Casimir bounds for spins 1/2 on a polyhedron of 16 triangles and 6 quadrilaterals

All 16 sites have spin s = 1/2. H = Σ J Sᵢ·Sⱼ over 36 bonds:
J = 4 on 1–2, 1–3, 1–4, 2–3, 2–4, 3–4, 5–6, 5–7, 5–8, 6–7, 6–8, 7–8, 9–10, 9–11, 9–12, 10–11, 10–12, 11–12, 13–14, 13–15, 13–16, 14–15, 14–16, 15–16
J = 1 on 2–7, 2–10, 3–12, 3–13, 4–5, 4–15, 5–15, 7–10, 8–9, 8–14, 9–14, 12–13
Bound E₀, the lowest of its 65,536 energies, by splitting H into solvable pieces.

Bounds are rounded outwards (lower ones down, upper ones up). Gaps, the slack and its shares come from the printed numbers.

If H is a sum of pieces, E₀ is at least the sum of their lowest eigenvalues. S(A) sums the spins on the sites A, so S(A)² = Σ s(s+1) + 2Σ Sᵢ·Sⱼ. Two such spins of sizes a and b, coupled to c (written a ⊗ b → c), have S(A)·S(B) = [c(c+1) − a(a+1) − b(b+1)]/2. Images are under the 24 symmetries generated by (3 4)(5 12)(6 11)(7 10)(8 9)(13 15), (2 3 4)(5 10 13)(6 11 16)(7 12 15)(8 9 14) and (1 6)(2 5)(3 8)(4 7)(9 13)(10 15)(11 16)(12 14).

Minimizing each bond, E₀ ≥ −24×4×(1/2)×(1/2 + 1) − 12×(1/2)×(1/2 + 1) = −81. That would need S₂·S(1,3,4,7,10) = −5×0.75 = −3.75, below its minimum −1.75.

A star is a site with some of its neighbours. A linear program shares the couplings among stars:
  0.5 S₂·S(1,3,4,7,10) ≥ −0.5×(1/2)×(5/2 + 1) = −0.875 [12 images]
  2 S₁·S(2,3,4) ≥ −2×(1/2)×(3/2 + 1) = −2.5; likewise S₆·S(5,7,8), S₁₁·S(9,10,12) and S₁₆·S(13,14,15)
  1.5 S₂·S(1,3,4) ≥ −1.5×(1/2)×(3/2 + 1) = −1.875 [12 images]
Pairs in several pieces get their full J: 2 + 1.5 + 0.5 = 4 on 1–2; 2×1.5 + 2×0.5 = 4 on 2–3; 2×0.5 = 1 on 2–7 (and pairs equivalent by symmetry). So E₀ ≥ −12×0.875 − 4×2.5 − 12×1.875 = −43. No weights do better: ⟨Sᵢ·Sⱼ⟩ = −5/12 on 1–2, 2–3; −0.25 on 2–7 (and images) obeys all such inequalities at this energy. But it makes S(1,2,3,4)² = 3 + 2×(−6×5/12) = −2, below its minimum 0.

Adding triangles and tetrahedra:
  2 S(1,2,3,4)² ≥ 0; likewise S(5,6,7,8)², S(9,10,11,12)² and S(13,14,15,16)²
  0.5 S(2,7,10)² ≥ 0.5×(1/2)×(3/2) = 0.375; likewise S(3,12,13)², S(4,5,15)² and S(8,9,14)²
Subtract the squares' s(s+1) terms, 38×0.75 = 28.5. So E₀ ≥ 4×0.375 − 28.5 = −27. Bicliques such as S(1,2)·S(3,4) gain nothing.

S(A)², S(B)² and S(A)·S(B) commute, so mixed pieces are solvable too, bonded or not:
  (3/5) S₂·S(1,3,4,7,10) + (1/10) S(1,3,4,7,10)² is least at 1/2 ⊗ 3/2 → 1: (3/5)×(−5/4) + (1/10)×(15/4) = −3/8 [12 images]
  −(1/5) S(2,7)·S(9,10,11,12) + (11/30) S(9,10,11,12)² is least at 1 ⊗ 0 → 1: −(1/5)×0 + (11/30)×0 = 0 [12 images]
  (1/5) S(1,2,3)² ≥ (1/5)×(1/2)×(3/2) = 3/20 [12 images]
Pairs in several pieces get their full J: 3×11/15 + 3/5 + 2×2/5 + 2×1/5 = 4 on 1–2; 1/5 − 1/5 = 0 on 1–5, 2–8; 3×11/15 + 2×3/5 + 2/5 + 1/5 = 4 on 2–3; 2×1/5 − 2×1/5 = 0 on 2–5; 2×3/5 + 1/5 − 2×1/5 = 1 on 2–7 (and pairs equivalent by symmetry). Subtract the squares' s(s+1) terms, (154/5)×(3/4) = 231/10. So E₀ ≥ −12×3/8 + 12×3/20 − 231/10 = −129/5.

Any state's mean energy bounds E₀ from above. A collinear state with 2, 3, 5, 6, 9, 10, 13, 14 down frustrates 1–4, 2–3, 2–10, 3–13, 4–15, 5–6, 7–8, 9–10, 9–14, 11–12, 13–14, 15–16 and gives −16×1 − 8×0.25 + 4×0.25 + 8×1 = −9. In a coupled state Sᵢ acts as gᵢS(A) (projection theorem), with g = 1 at first. Joining A to B adds the energy K times the product S(A)·S(B), where K = Σ J gᵢgⱼ over the bonds between them:
  S₁₅ with S₁₆, 1/2 ⊗ 1/2 → 0: product (0 − 0.75 − 0.75)/2 = −0.75, K = 4, energy −3.
  S₁₃ with S₁₄, 1/2 ⊗ 1/2 → 0: product (0 − 0.75 − 0.75)/2 = −0.75, K = 4, energy −3.
  S₅ with S₆, 1/2 ⊗ 1/2 → 0: product (0 − 0.75 − 0.75)/2 = −0.75, K = 4, energy −3.
  S₇ with S₈, 1/2 ⊗ 1/2 → 0: product (0 − 0.75 − 0.75)/2 = −0.75, K = 4, energy −3.
  S₁₁ with S₁₂, 1/2 ⊗ 1/2 → 0: product (0 − 0.75 − 0.75)/2 = −0.75, K = 4, energy −3.
  S₂ with S₄, 1/2 ⊗ 1/2 → 0: product (0 − 0.75 − 0.75)/2 = −0.75, K = 4, energy −3.
  S₉ with S₁₀, 1/2 ⊗ 1/2 → 0: product (0 − 0.75 − 0.75)/2 = −0.75, K = 4, energy −3.
  S₁ with S₃, 1/2 ⊗ 1/2 → 0: product (0 − 0.75 − 0.75)/2 = −0.75, K = 4, energy −3.
So E₀ ≤ −8×3 = −24, with S = 0.

method | certified E₀ | relative gap to −24.382
36 bonds | ≥ −81.000 | 232%
+ 328 stars | ≥ −43.000 | 76%
+ 24 triangles and tetrahedra | ≥ −27.000 | 11%
+ 18 bicliques | ≥ −27.000 | 11%
36 pieces as above | ≥ −25.800 | 5.8%
SDP, ⟨O†O⟩ ≥ 0 for O linear in the spins (9 moments, <0.1 s) | ≥ −28.501 | 17%
SDP, O quadratic (269 moments, 0.3 s) | ≥ −24.598 | 0.89%
collinear | ≤ −9.000 | 63%
coupled | ≤ −24.000 | 1.6%
matrix-product state (63 multiplets kept, S = 0, 1 s) | ≤ −24.382 | 0

Uncertified ⟨Sᵢ·Sⱼ⟩, averaged over images, in the matrix-product state (coupled state in brackets): −0.248 (−0.250) on 1–2, −0.244 (−0.250) on 2–3, −0.062 (0.000) on 2–7. The last split's slack, −24.382 + 25.8 = 1.418, divides among its pieces by how far their means in that state (from unrounded correlations) exceed their minima:
piece | mean | minimum | share with images
0.6 S₂·S(1,3,4,7,10) + 0.1 S(1,3,4,7,10)² | −0.280 | −0.375 | 80%
−0.2 S(2,7)·S(9,10,11,12) + (11/30) S(9,10,11,12)² | 0.019 | 0 | 16%
0.2 S(1,2,3)² | 0.1537 | 0.15 | 3%
Rounding makes the shares total 99%.